Adsorbed layer on the stuffed kagome lattice, with V₁, V₁′, W, ε_A and ε_B

The infinite stuffed kagome lattice consists of the integer points (x, y), of type A where x and y are both even and B elsewhere, with metric R² = x² + xy + y². Each site has an occupation n = 0 or 1, and H = Σ V nᵢnⱼ + Σ W nᵢnⱼnₖ, counting each pair once, with couplings labelled by symmetry class. A particle also costs ε_A on type A and ε_B on type B. The particles model adatoms on the top (A) and bridge (B) sites of a close-packed layer, ignoring any lower symmetry of the substrate. W acts on every image of the equilateral triangle (1,0), (0,1), (1,1) (1/2 per site).

class | R² | example | pairs per site
1 | 1 | (0,0) to (1,0), A–B | 3/2
1′ | 1 | (1,0) to (0,1), B–B | 3/2

Bound the least energy per site E₀ at each coverage θ from 0 to 1, for (V₁, V₁′, W, ε_A, ε_B) = (20, 12, −5, 15, 0), (3, 3, −1, 0, 3), (6, 5, −3, 0, 1), (3, 1, 1, 2, 0) and (20, 21, −4, 0, 19).

With spatial averages θ = ⟨n⟩, P = ⟨nᵢnⱼ⟩ and T = ⟨nᵢnⱼnₖ⟩, the energy per site is E = (3/2)V₁P₁ + (3/2)V₁′P₁′ + (1/2)WT + (1/4)ε_A θ_A + (3/4)ε_B θ_B. An inequality that holds in every state of a small cluster can be averaged over all the cluster's symmetry images. That makes it a linear constraint on these moments in any configuration, periodic or not. Below, a, b, c, … are the values on a cluster's sites, in order, and brackets give the classes of their pairs. Coexisting domains of two structures attain the chord between their points (θ, E). Kanamori's method proves a chord to be E₀ by writing E minus the chord as a sum of nonnegative terms. Overall θ = (θ_A + 3θ_B)/4.

For (20, 12, −5, 15, 0), E = (15/4)θ_A + 30P₁ + 18P₁′ − (5/2)T. A search of periodic cells suggests these structures, with moments (θ_A, θ_B, P₁, P₁′, T):
I: the empty lattice; (0, 0, 0, 0, 0); θ = 0, E = 0
II: particles only at (1,0), with periods (2,0), (0,2) (4-site cell); (0, 1/3, 0, 0, 0); θ = 1/4, E = 0
III: particles only where x − y ≡ 0 mod 3 (12-site √3×√3 cell); (1/3, 1/3, 0, 0, 0); θ = 1/3, E = 5/4
IV: particles only where x ≡ 1 mod 2 (4-site cell); (0, 2/3, 0, 1/3, 0); θ = 1/2, E = 6
V: vacancies on type A and particles on type B; (0, 1, 0, 1, 1); θ = 3/4, E = 31/2
VI: the full lattice; (1, 1, 1, 1, 1); θ = 1, E = 197/4

On the equilateral triangle a (1,0), b (0,1), c (1,1) [types BBB; all pairs in class 1′; abc in T], ⟨ab(1−c) + ac(1−b) + bc(1−a)⟩ = 3P₁′ − 3T, so L₁ = P₁′ − T ≥ 0.
Chord I–II is exact, as E = (5/2)L₁ + (15/4)θ_A + 30P₁ + (31/2)P₁′ ≥ 0.
On the sites of L₁, L₂ = ⟨(1−a)(1−b)(1−c)⟩ = 1 − 3θ_B + 3P₁′ − T ≥ 0.
Chord II–III is exact, as E − (15θ − 15/4) = (15/4)L₂ + 30P₁ + (27/4)P₁′ + (5/4)T ≥ 0.
On the equilateral triangle a (0,0), b (1,0), c (0,1) [types ABB; ab, ac in class 1; bc in 1′], the integer N = a+b+c has ⟨N⟩ = θ_A + 2θ_B and ⟨N²⟩ = θ_A + 2θ_B + 4P₁ + 2P₁′, so (N−1)(N−2) ≥ 0 gives L₃ = 1 − θ_A − 2θ_B + 2P₁ + P₁′ ≥ 0.
Chord III–IV is exact, as E − ((57/2)θ − 33/4) = (39/8)L₂ + (27/8)L₃ + (93/4)P₁ + (19/8)T ≥ 0.
Chord IV–V is exact, as E − (38θ − 13) = (5/2)L₂ + (21/2)L₃ + (19/4)θ_A + 9P₁ ≥ 0.
On (0,0), (1,0) [types AB; in class 1], L₄ = ⟨(1−a)(1−b)⟩ = 1 − θ_A − θ_B + P₁ ≥ 0.
On (1,0), (0,1) [types BB; in class 1′], L₅ = ⟨(1−a)(1−b)⟩ = 1 − 2θ_B + P₁′ ≥ 0.
Chord V–VI is exact, as E − (135θ − 343/4) = (5/2)L₁ + 30L₄ + (31/2)L₅ + (161/4)(1 − θ_B) ≥ 0.

So at chemical potential μ the ground state has θ = 1/4 for 0 < μ < 15, θ = 1/3 for 15 < μ < 57/2, θ = 1/2 for 57/2 < μ < 38 and θ = 3/4 for 38 < μ < 135. A linear program at fixed θ also bounds E₀, starting from the range that the one-site moments leave each term alone (Fréchet's inequalities). The table gives its bound at the θ of II, III, IV and V as larger clusters are admitted, and the worst gap there, relative to the 1697/128 by which V beats a random arrangement with the same θ, which has E = 3681/128.

θ | 1/4 | 1/3 | 1/2 | 3/4 | gap
each term alone (Fréchet) | −5/6 | −10/9 | 5/8 | 31/2 | 41%
plus L on ≤ 3 sites | 0 | 5/4 | 6 | 31/2 | 0

For (3, 3, −1, 0, 3), E = (9/4)θ_B + (9/2)P₁ + (9/2)P₁′ − (1/2)T. The candidates are:
I: θ = 0, E = 0
VII: particles on type A and vacancies on type B; (1, 0, 0, 0, 0); θ = 1/4, E = 0
VIII: particles only where y ≡ 0 mod 2 (4-site cell); (1, 1/3, 1/3, 0, 0); θ = 1/2, E = 9/4
IX: vacancies only where x − y ≡ 0 mod 3 (12-site √3×√3 cell); (2/3, 2/3, 1/3, 1/3, 0); θ = 2/3, E = 9/2
X: vacancies only at (0,1), with periods (2,0), (0,2) (4-site cell); (1, 2/3, 2/3, 1/3, 0); θ = 3/4, E = 6
VI: θ = 1, E = 43/4

Chord I–VII is exact, as E = (1/2)L₁ + (9/4)θ_B + (9/2)P₁ + 4P₁′ ≥ 0.
Chord VII–VIII is exact, as E − (9θ − 9/4) = (1/2)L₁ + (9/4)L₃ + (7/4)P₁′ ≥ 0.
Chord VIII–IX is exact, as E − ((27/2)θ − 9/2) = (9/8)L₂ + (9/8)L₃ + (9/4)L₄ + (5/8)T ≥ 0.
Chord IX–X is exact, as E − (18θ − 15/2) = (3/4)L₂ + (9/2)L₄ + (9/4)L₅ + (1/4)T ≥ 0.
Chord X–VI is exact, as E − (19θ − 33/4) = (1/2)L₂ + (9/2)L₄ + 3L₅ + (1/4)(1 − θ_A) ≥ 0.
So θ = 1/4 for 0 < μ < 9, θ = 1/2 for 9 < μ < 27/2, θ = 2/3 for 27/2 < μ < 18 and θ = 3/4 for 18 < μ < 19.

For (6, 5, −3, 0, 1), E = (3/4)θ_B + 9P₁ + (15/2)P₁′ − (3/2)T. The candidates are:
I: θ = 0, E = 0
VII: θ = 1/4, E = 0
III: θ = 1/3, E = 1/4
V: θ = 3/4, E = 27/4
VI: θ = 1, E = 63/4

Chord I–VII is exact, as E = (3/2)L₁ + (3/4)θ_B + 9P₁ + 6P₁′ ≥ 0.
Chord VII–III is exact, as E − (3θ − 3/4) = (3/2)L₁ + (3/4)L₃ + (15/2)P₁ + (21/4)P₁′ ≥ 0.
Chord III–V is exact, as E − ((78/5)θ − 99/20) = (9/20)L₁ + (21/20)L₂ + (39/10)L₃ + (6/5)P₁ ≥ 0.
Chord V–VI is exact, as E − (36θ − 81/4) = (3/2)L₁ + 9L₄ + 6L₅ + (21/4)(1 − θ_B) ≥ 0.
So θ = 1/4 for 0 < μ < 3, θ = 1/3 for 3 < μ < 78/5 and θ = 3/4 for 78/5 < μ < 36.

For (3, 1, 1, 2, 0), E = (1/2)θ_A + (9/2)P₁ + (3/2)P₁′ + (1/2)T. The candidates are:
I: θ = 0, E = 0
II: θ = 1/4, E = 0
IV: θ = 1/2, E = 1/2
V: θ = 3/4, E = 2
VI: θ = 1, E = 7

Chord I–II is exact, as E = (1/2)θ_A + (9/2)P₁ + (3/2)P₁′ + (1/2)T ≥ 0.
Chord II–IV is exact, as E − (2θ − 1/2) = (1/2)L₂ + (9/2)P₁ + T ≥ 0.
On the sites of L₁, ⟨a(1−b)(1−c) + b(1−a)(1−c) + c(1−a)(1−b)⟩ = 3θ_B − 6P₁′ + 3T, so L₆ = θ_B − 2P₁′ + T ≥ 0.
Chord IV–V is exact, as E − (6θ − 5/2) = (9/4)L₃ + (1/4)L₅ + (1/2)L₆ + (5/4)θ_A ≥ 0.
Chord V–VI is exact, as E − (20θ − 13) = (9/2)L₄ + (5/2)L₅ + (1/2)L₆ + 6(1 − θ_B) ≥ 0.
So θ = 1/4 for 0 < μ < 2, θ = 1/2 for 2 < μ < 6 and θ = 3/4 for 6 < μ < 20.

For (20, 21, −4, 0, 19), E = (57/4)θ_B + 30P₁ + (63/2)P₁′ − 2T. The candidates are:
I: θ = 0, E = 0
VII: θ = 1/4, E = 0
III: θ = 1/3, E = 19/4
VIII: θ = 1/2, E = 59/4
IX: θ = 2/3, E = 30
X: θ = 3/4, E = 40
VI: θ = 1, E = 295/4

Chord I–VII is exact, as E = 2L₁ + (57/4)θ_B + 30P₁ + (59/2)P₁′ ≥ 0.
Chord VII–III is exact, as E − (57θ − 57/4) = 2L₁ + (57/4)L₃ + (3/2)P₁ + (61/4)P₁′ ≥ 0.
Chord III–VIII is exact, as E − (60θ − 61/4) = (7/4)L₁ + (1/4)L₂ + 15L₃ + 14P₁′ ≥ 0.
Chord VIII–IX is exact, as E − ((183/2)θ − 31) = (65/8)L₂ + (57/8)L₃ + (63/4)L₄ + (49/8)T ≥ 0.
Chord IX–X is exact, as E − (120θ − 50) = (23/4)L₂ + 30L₄ + (57/4)L₅ + (15/4)T ≥ 0.
Chord X–VI is exact, as E − (135θ − 245/4) = 2L₂ + 30L₄ + (51/2)L₅ + (15/4)(1 − θ_A) ≥ 0.
So θ = 1/4 for 0 < μ < 57, θ = 1/3 for 57 < μ < 60, θ = 1/2 for 60 < μ < 183/2, θ = 2/3 for 183/2 < μ < 120 and θ = 3/4 for 120 < μ < 135. At θ = 1/2 the linear program's bound, with Fréchet's inequalities always kept, drops from 59/4 to 117/8 without L₂ and 99/8 without L₃. No other single L matters there.

The searches whose results were kept took 0.03 s, with candidate clusters and inequalities already listed.